Smearing bounds for a quantum plasma of four species

Point charges Z fill space on a rigid background of charge density −3/(4πr_s³), with Coulomb forces, in Hartree units. We bound the ground-state energy per particle, ε, at r_s = 0.08, 0.15, 3 and 10.

Species | Fixed share | Z | Mass | Statistics
A | 0.6 | 1 | 1 | Fermi, one flavour
B | 0.2 | 2 | 2 | Fermi, one flavour
C | 0.1 | 3 | 3 | Bose
D | 0.1 | 5 | 4 | Bose

Bounds are rounded outwards (lower ones down, upper ones up) unless marked ≈ or "about", and each species' trial energy is rounded up. Gaps come from the printed numbers.

Following Lieb and Narnhofer, smear each charge over a radius R, with a share Q(y) of it within yR. By Newton's theorem that lowers the repulsion, and with the self-energies Z²α/R added the electrostatic energy is positive. Here α = (1 + ∫₀¹Q²/y² dy)/2. The background costs ZβR²/(2r_s³) more, with β = ∫₀¹y² dQ. The best R = r_s∛(Zα/β) bounds the potential energy by −cZ^(5/3)/r_s, where c = (3/2)∛(α²β).

(a) The density ∝ (1 + y)(1 − y⁴)/y² has Q = (15/17)y + (15/34)y² − (3/17)y⁵ − (5/34)y⁶, so Q²/y² = 225/289 + (225/289)y + (225/1156)y² − (90/289)y⁴ − (120/289)y⁵ − (75/578)y⁶ + (9/289)y⁸ + (15/289)y⁹ + (25/1156)y¹⁰. Then 2α = 1 + 225/289 + 225/578 + 75/1156 − 18/289 − 20/289 − 75/4046 + 1/289 + 3/578 + 25/12716 = 46582/22253, and β = 5/17 + 15/68 − 15/119 − 15/136 = 265/952. So ∛(α/β) = 1.555 and c ≤ 1.0097.

(b) The density ∝ (1 + 4y³)/y² has Q = (1/2)y + (1/2)y⁴, so Q²/y² = 1/4 + (1/2)y³ + (1/4)y⁶. Then 2α = 1 + 1/4 + 1/8 + 1/28 = 79/56, and β = 1/6 + 1/3 = 1/2. So ∛(α/β) = 1.122 and c ≤ 0.9434.

(c) The density ∝ (1 + 4y²)(1 − y⁴)/y has Q = (3/5)y² + (6/5)y⁴ − (1/5)y⁶ − (3/5)y⁸, so Q²/y² = (9/25)y² + (36/25)y⁴ + (6/5)y⁶ − (6/5)y⁸ − (7/5)y¹⁰ + (6/25)y¹² + (9/25)y¹⁴. Then 2α = 1 + 3/25 + 36/125 + 6/35 − 2/15 − 7/55 + 6/325 + 3/125 = 510992/375375, and β = 3/10 + 4/5 − 3/20 − 12/25 = 47/100. So ∛(α/β) = 1.131 and c ≤ 0.9025.

The uniform ball has α = β = 3/5 and c = 9/10, the best of these. Here ⟨Z^(5/3)⟩ = 0.6 + 0.2 × 3.1748 + 0.1 × 6.2403 + 0.1 × 14.620 = 3.3210, which one radius for all would raise to ∛(⟨Z²⟩²⟨Z⟩) = ∛(4.8² × 1.8) = 3.4614. Ideal Fermi seas bound the kinetic energy by (0.6 × 0.84324 + 0.2 × 0.20269)/r_s² ≈ 0.54648/r_s². From above, fermions take the best of a Fermi sea and a polarized determinant of Gaussians on a bcc lattice while bosons take a Bogoliubov state or a bcc crystal of Gaussians. The species are either mixed but independent, or apart in neutral domains, and the table has each one's energy per particle.

r_s | 0.08 | 0.15 | 3 | 10
ε ≥, uniform balls of one radius | 46.44 | 3.51 | −0.9777 | −0.3061
ε ≥, (a) | 43.47 | 1.93 | −1.0571 | −0.3299
ε ≥, (b) | 46.22 | 3.40 | −0.9837 | −0.3079
ε ≥, (c) | 47.92 | 4.30 | −0.9384 | −0.2943
ε ≥, uniform balls with R ∝ ∛Z | 48.02 | 4.36 | −0.9356 | −0.2935
A mixed | 126.76 (sea) | 34.81 (sea) | −0.0397 (sea) | −0.0348 (crystal)
B mixed | 17.80 (sea) | 1.61 (sea) | −0.4378 (crystal) | −0.1498 (crystal)
C mixed | −14.43 (Bogoliubov) | −10.07 (crystal) | −0.9075 (crystal) | −0.2883 (crystal)
D mixed | −67.79 (crystal) | −41.74 (crystal) | −2.6786 (crystal) | −0.8264 (crystal)
ε ≤, mixed | 71.40 | 16.03 | −0.4699 | −0.1623
A apart | 266.85 (sea) | 74.11 (sea) | 0.0025 (sea) | −0.0425 (crystal)
B apart | 63.42 (sea) | 12.34 (sea) | −0.6598 (crystal) | −0.2369 (crystal)
C apart | −25.37 (Bogoliubov) | −14.01 (Bogoliubov) | −1.5744 (crystal) | −0.5116 (crystal)
D apart | −89.67 (crystal) | −58.41 (crystal) | −4.0434 (crystal) | −1.2566 (crystal)
ε ≤, apart | 161.29 | 39.70 | −0.6922 | −0.2497
best gap/(0.9⟨Z^(5/3)⟩/r_s) | 63% | 59% | 24% | 15%

With each species in its own neutral domain, the kinetic bound becomes about 1.1629/r_s², so ε ≥ 144.34 and 31.75 at r_s = 0.08 and 0.15. That exceeds the upper bound, so there they don't separate in that way.